A Landau-level droplet of eight bosons at L = 4 with V₀, V₂ and V₄ repulsion: bounds from pair numbers

Eight bosons in the plane are restricted to one Landau level, with orbitals of angular momentum 0, 1, 2, … and total angular momentum L = 4, which leaves 5 states. A pair of relative angular momentum m (even) has the energy V_m = 1 at m = 0, 0.5 at m = 2, 0.25 at m = 4 and 0 beyond. Bound the least interaction energy E.

After allowing for any numerical error, bounds are rounded outwards (lower ones down, upper ones up).

The energy is Σ V_m n_m, where n_m ≥ 0 is the mean number of pairs with that m, so conditions on the n_m bound it from below. The m of the 28 pairs sum to 8/2 times the part of L that isn't in the centre of mass, so Σ m n_m ≤ 8·4/2 = 16, a mean m ≤ 4/7. The optimum, on the convex hull of V_m, is n₀ = 20 and n₂ = 8, with V₀ = 1 and V₂ = 0.5, so E ≥ 20·1 + 8·0.5 → 24.000.

The guiding-centre structure factor at wave number √x is a mean square. Averaged over directions, that says S(x) = 4 exp(x/2) + Σ n_m L_m(x) ≥ 0, with Laguerre's L_m. That optimum satisfies this at all 19 points tried, so nothing is gained.

From above, the best single configuration, in the orbitals 0⁶ 2² (exponents are occupations), has n₀, n₂, n₄ ≈ 21.38, 6.25, 0.38 and, from all its unrounded n_m, E ≤ 24.594. Diagonalization gives 20.00, 8.00, 0 and E ≤ 24.001. So the pair bound is already sharp, to within 10⁻⁶ before rounding.

For L = 1 to 6, the best of these methods, rerun at each L, put E in [28.000, 28.001], [26.000, 26.001], [25.000, 25.001], [24.000, 24.001], [23.000, 23.001], [22.000, 22.001]. So it falls strictly on reaching L = 2, 3, 4, 5 and 6, where the lowest state can't be a centre-of-mass excitation.